Enclosing the natural occupation numbers of OHCHCHCHCHCHO

C₅H₆O₂ is the planar all-trans zigzag OH–CH–CH–CH–CH–CH–O, numbered 1 to 7 in that order. Its chain bonds lie in the yz plane at ±30° to +y, with the even atoms towards +z, and all its angles are 120°, with the zigzag continued by the H on O1. It has O1–C2 = 1.34, C2–C3 = 1.35, C3–C4 = 1.45, C4–C5 = 1.36, C5–C6 = 1.46, C6–O7 = 1.22, O–H = 0.97 and C–H = 1.09 Å. Ĥ is the Coulomb Hamiltonian of 8 π electrons (44 more are frozen) in 7 orbitals: π₁² π₂² π₃² π₄² of Hartree–Fock (RHF) in cc-pVDZ, and the 3 virtual π combinations closest to the STO-3G space. Its rounded integrals define a finite-basis problem, not the continuum one. Energies are in mEh, with totals counted from E(RHF) = −342.532 Eh. The Fock levels are π₁ −600 (74% on O1), π₂ −521 (46% on O7), π₃ −435 (30% on C4), π₄ −309 (30% on C5), π₅ 155 (27% on C4), π₆ 297 (29% on C6) and π₇ 398 (27% each on C4 and C5). Percentages are uncertified weights of orbitals on atoms and, below, of vectors in excitations i → a of the RHF determinant (only the largest are listed).

ψ is the lowest of 490 ¹A′ states (in Cs), and n₁ ≥ … ≥ n₇ are the eigenvalues of its spin-summed one-electron density matrix. Given sharp floors L under its energy and β under the next level, bound them from the energies E and occupations of trial states φ: the normalized Møller–Plesset wavefunctions through a given order. Bounds are rounded outwards. Widths are taken from the printed bounds; other table entries, intermediate steps and diagnostics use unrounded values.

As an exception, sums of occupations come from their rounded bounds. The margin (±) from Weyl's inequality is rounded up.

The second ¹A′ level (17% π₄² → π₅²), rounded down, is β = 230. A verified Cholesky factorization of Ĥ − β plus a rank-one term proves that only ψ lies below it (this step needs the whole matrix, and is not timed below). A converged Temple bound gives L ≈ −75.789. By Eckart, the angle between φ and ψ has sin²θ ≤ (E − L)/(β − L). Half of any orbital's occupation is a probability, sin²α, and no measurement separates two states by more than their angle, so α moves by at most θ. By min–max this holds for each n_k.

Order 2 lies 4.8392 above L, so θ ≤ arcsin √(4.8392/305.789) ≈ 0.1262. Its n₅ = 0.0589 has α = 0.1724, so ψ's lies between 2 sin²(0.1724 − θ) and 2 sin²(0.1724 + θ), in [0.004, 0.174]. Its n₄ = 1.9467 has α = 1.4069, so ψ's lies between 2 sin²(1.4069 − θ) and 2 sin²(1.4069 + θ), in [1.836, 1.998]. Weyl's inequality with the trace distance gives only n₅ = 0.0589 ± 0.252, which does not even prove it positive. The last column divides by the uncertified true n₅ = 0.0992.
φ | dimension | ms to find φ | E − L | θ ≤ | true θ (uncertified) | n₄ of φ | of ψ | n₅ of φ | of ψ | width/n₅
RHF | 1 | <0.1 | 75.8 | 0.522 | 0.33 | 2 | [1.504, 2] | 0 | [0, 0.496] | 5.0
order 1 | 91 | 0.6 | 17.0 | 0.238 | 0.17 | 1.9737 | [1.761, 2] | 0.0294 | [0, 0.248] | 2.5
order 2 | 420 | 1 | 4.84 | 0.127 | 0.094 | 1.9467 | [1.836, 1.998] | 0.0589 | [0.004, 0.174] | 1.7
order 3 | 490 | 2 | 1.46 | 0.0691 | 0.051 | 1.9295 | [1.869, 1.972] | 0.0772 | [0.032, 0.140] | 1.1
order 4 | 490 | 2 | 0.435 | 0.0378 | 0.026 | 1.9194 | [1.887, 1.947] | 0.0877 | [0.059, 0.122] | 0.64
order 6 | 490 | 3 | 0.0369 | 0.0110 | 0.0073 | 1.9107 | [1.901, 1.920] | 0.0966 | [0.087, 0.107] | 0.20
order 8 | 490 | 3 | 0.00322 | 0.00325 | 0.0024 | 1.9085 | [1.9057, 1.9112] | 0.0988 | [0.0959, 0.1017] | 0.058

With order 8's θ ≤ 0.00325:
occupation | φ's natural orbital | in φ | α | in ψ
n₁ | 90% π₁ | 1.9989 | 1.5477 | [1.99860, 1.99921]
n₂ | 50% π₂ | 1.9523 | 1.4157 | [1.9502, 1.9543]
n₃ | 46% π₂ | 1.9384 | 1.3944 | [1.9361, 1.9407]
n₄ | 86% π₄ | 1.9085 | 1.3552 | [1.9057, 1.9112]
n₅ | 99% π₅ | 0.0988 | 0.2241 | [0.0959, 0.1017]
n₆ | 100% π₆ | 0.0599 | 0.1740 | [0.0577, 0.0622]
n₇ | 100% π₇ | 0.0432 | 0.1475 | [0.0413, 0.0451]

The weak occupations, from n₅ on, add up to [0.194, 0.209], while 8 less the others gives [0.194, 0.210]. Between 0.02 and 1.98, a common rule for choosing active orbitals, lie n₂ to n₇, and provably no others. Lowering L by 0.1 would widen n₅ to [0.083, 0.116], by 1 to [0.055, 0.155] and by 10 to [0.004, 0.308].

Varying C5–C6, with new orbitals, order 8 gives:
C5–C6 | E − L | β − L | θ ≤ | n₄ of φ | of ψ | n₅ of φ | of ψ
1.30 Å | 0.00502 | 287 | 0.00418 | 1.9011 (π₄) | [1.8974, 1.9048] | 0.1068 (π₅) | [0.1031, 0.1107]
1.46 Å | 0.00322 | 306 | 0.00325 | 1.9085 (π₄) | [1.9057, 1.9112] | 0.0988 (π₅) | [0.0959, 0.1017]
1.60 Å | 0.00257 | 318 | 0.00285 | 1.9109 (π₄) | [1.9084, 1.9132] | 0.0951 (π₅) | [0.0926, 0.0976]
1.80 Å | 0.00224 | 325 | 0.00263 | 1.9114 (π₄) | [1.9091, 1.9136] | 0.0927 (π₅) | [0.0905, 0.0950]